Stability against breakup of charges (+2, −1, −2, −1, +2) of masses (∞, 3, 3, 2, 1) in a plane

Five point charges move in a continuous plane, with H = Σ pᵢ²/2mᵢ + Σᵢ<ⱼ qᵢqⱼ/rᵢⱼ and ħ = 1. Particles 1 to 5 have charges +2, −1, −2, −1, +2 and masses ∞, 3, 3, 2, 1. E is the bottom of the spectrum. Labels such as 12 name groups of particles. Is there a bound state, and by how much?

All bounds are rounded outwards (lower ones down, upper ones up), with T rounded up. Percentages come from the printed numbers and, except the first trial function's, are rounded down.

By the HVZ theorem the continuum starts at the lowest breakup into two fragments. A trial energy proves binding only against lower bounds on those. A fragment with no attraction counts as 0, and a pair with attraction −g/r and ν = 1/mᵢ + 1/mⱼ has −2g²/ν. Triples are bounded below by a verified local energy (Barta) or by their pairs, and quadruples by a splitting into triples. Upper bounds come from Gaussians or from their own breakups. Rounded outwards:
12: g = 2, ν = 1/3, energy −24
13: g = 4, ν = 1/3, energy −96
14: g = 2, ν = 0.5, energy −16
25: g = 2, ν = 4/3, energy −6
35: g = 4, ν = 4/3, energy −24
45: g = 2, ν = 1.5, energy [−5.334, −5.333]
123: [−96.269, −96.000], not shown to be below its pair 13
124: [−30.665, −30.326], at least 26% below its pair 12
125: [−24.043, −24.000], not shown to be below its pair 12
134: [−96.205, −96.000], not shown to be below its pair 13
135: [−96.245, −96.000], not shown to be below its pair 13
145: [−16.026, −16.000], not shown to be below its pair 14
235: [−24.175, −24.016], at least 0.066% below its pair 35
245: [−8.904, −8.865], at least 47% below its pair 25
345: [−24.124, −24.002], at least 0.0083% below its pair 35
1234: [−96.315, −96.000]
1235: [−105.444, −102.120]
1245: [−31.754, −30.365]
1345: [−103.351, −101.344]
2345: [−24.247, −24.016]

The breakups are:
fragments | their charges | energy
245 + 13 | 0, 0 | [−104.904, −104.865]
1235 + 4 | +1, −1 | [−105.444, −102.120]
134 + 25 | −1, +1 | [−102.205, −102.000]
1345 + 2 | +1, −1 | [−103.351, −101.344]
123 + 45 | −1, +1 | [−101.603, −101.333]
135 + 24 | +2, −2 | [−96.245, −96.000]
1234 + 5 | −2, +2 | [−96.315, −96.000]
124 + 35 | 0, 0 | [−54.665, −54.326]
345 + 12 | −1, +1 | [−48.124, −48.002]
235 + 14 | −1, +1 | [−40.175, −40.016]
1245 + 3 | +2, −2 | [−31.754, −30.365]
2345 + 1 | −2, +2 | [−24.247, −24.016]
125 + 34 | +3, −3 | [−24.043, −24.000]
145 + 23 | +3, −3 | [−16.026, −16.000]
234 + 15 | −4, +4 | 0
The threshold is in [−105.444, −104.865]. If the lowest breakup has oppositely charged fragments, their 1/r tail binds them. So it's enough to get below the breakups whose fragments aren't oppositely charged, which lie at or above −104.904 (245 + 13).

A first trial function is exp(−Σ aᵢⱼrᵢⱼ²), with a₁₂ = 0.56, a₁₃ = 230, a₁₄ = 0.45, a₂₅ = 2.8, a₃₅ = 0.095, a₄₅ = 1.3 and the rest zero. Its kinetic energy is Σaν ≈ (0.56 × 1/3 + 230 × 1/3 + 0.45 × 0.5 + 2.8 × 4/3 + 0.095 × 4/3 + 1.3 × 1.5) ≈ 82.9. Each ⟨1/r⟩ is √(2π/Ω), where Ω is the pair's resistance in a network of conductances aᵢⱼ: Ω₁₂ = 1.073, Ω₁₃ = 0.004346, Ω₁₄ = 1.187, Ω₁₅ = 1.116, Ω₂₃ = 1.076, Ω₂₄ = 0.8782, Ω₂₅ = 0.3286, Ω₃₄ = 1.191, Ω₃₅ = 1.120, Ω₄₅ = 0.6452. The potential energy is −2 × 2.420 − 4 × 38.02 − 2 × 2.301 + 4 × 2.373 + 2 × 2.416 + 2.675 − 2 × 4.373 + 2 × 2.297 − 4 × 2.369 − 2 × 3.121 ≈ −164.4. The total, about −81.5, is 23% short of −105.444.

Sums of such Gaussians, with every aᵢⱼ locally optimized as a random search adds terms, under a growing cap on their widths, give in ball arithmetic the upper bounds U. Margins are relative, and rounded down.
Gaussians | U | margin below −105.444 | below −104.865 (no proof) | seconds
1 | −81.8 | −22.5% | −22.0% | 0.08
4 | −102.0 | −3.27% | −2.74% | 0.3
12 | −104.2 | −1.18% | −0.635% | 1.0
35 | −104.806 | −0.606% | −0.0563% | 2.1
100 | −105.134 | −0.294% | 0.256% | 5.8
300 | −105.260 | −0.175% | 0.376% | 23

U first passes −104.904 with 100 Gaussians, so the system is bound. But U doesn't get below −105.444, so no least binding energy is proved. A separate splitting of H into triples gives E ≥ −112.46, so the binding energy is at most 7.60.

In the last trial state (⟨1/r⟩ is rounded so as to raise the energy, and ⟨r⟩ is uncertified):
pairs | qᵢqⱼ | ⟨1/r⟩ | ⟨r⟩ | ⟨r⟩ of the pair alone
12 | −2 | 5.3129 | 0.400 | 0.0833
13 | −4 | 47.457 | 0.0424 | 0.0417
14 | −2 | 3.8502 | 0.478 | 0.125
15 | +4 | 3.8927 | 0.442 | –
23 | +2 | 4.7125 | 0.404 | –
24 | +1 | 3.2301 | 0.482 | –
25 | −2 | 5.7702 | 0.344 | 0.333
34 | +2 | 3.6282 | 0.480 | –
35 | −4 | 4.1123 | 0.444 | 0.167
45 | −2 | 4.9273 | 0.403 | 0.375
Its potential energy is thus V ≤ −210.51, and its kinetic energy is found to be T ≤ 7.2207/m₂ + 282.79/m₃ + 3.9816/m₄ + 6.6009/m₅. For other masses the same state, best dilated, gives E ≤ −V²/(4T). That proves binding if it's below each breakup whose fragments don't have opposite charges, since a 1/r tail binds any that do. For a fragment of three or more, lighter particles keep the lower bound, and ones f times as heavy at worst multiply it by f. For example:
change | T | E ≤ | those breakups ≥ | verdict
m₂ × 0.8 | 105.87 | −104.64 | −104.91 (13 + 245) | undecided
m₂ × 1.25 | 104.79 | −105.72 | −107.13 (13 + 245) | undecided
m₃ × 0.8 | 128.83 | −85.99 | −85.71 (13 + 245) | bound
m₃ × 1.25 | 86.410 | −128.20 | −128.91 (13 + 245) | undecided
m₄ × 0.8 | 105.76 | −104.75 | −104.91 (13 + 245) | undecided
m₄ × 1.25 | 104.87 | −105.64 | −107.13 (13 + 245) | undecided
m₅ × 0.8 | 106.92 | −103.61 | −104.91 (13 + 245) | undecided
m₅ × 1.25 | 103.95 | −106.57 | −107.13 (13 + 245) | undecided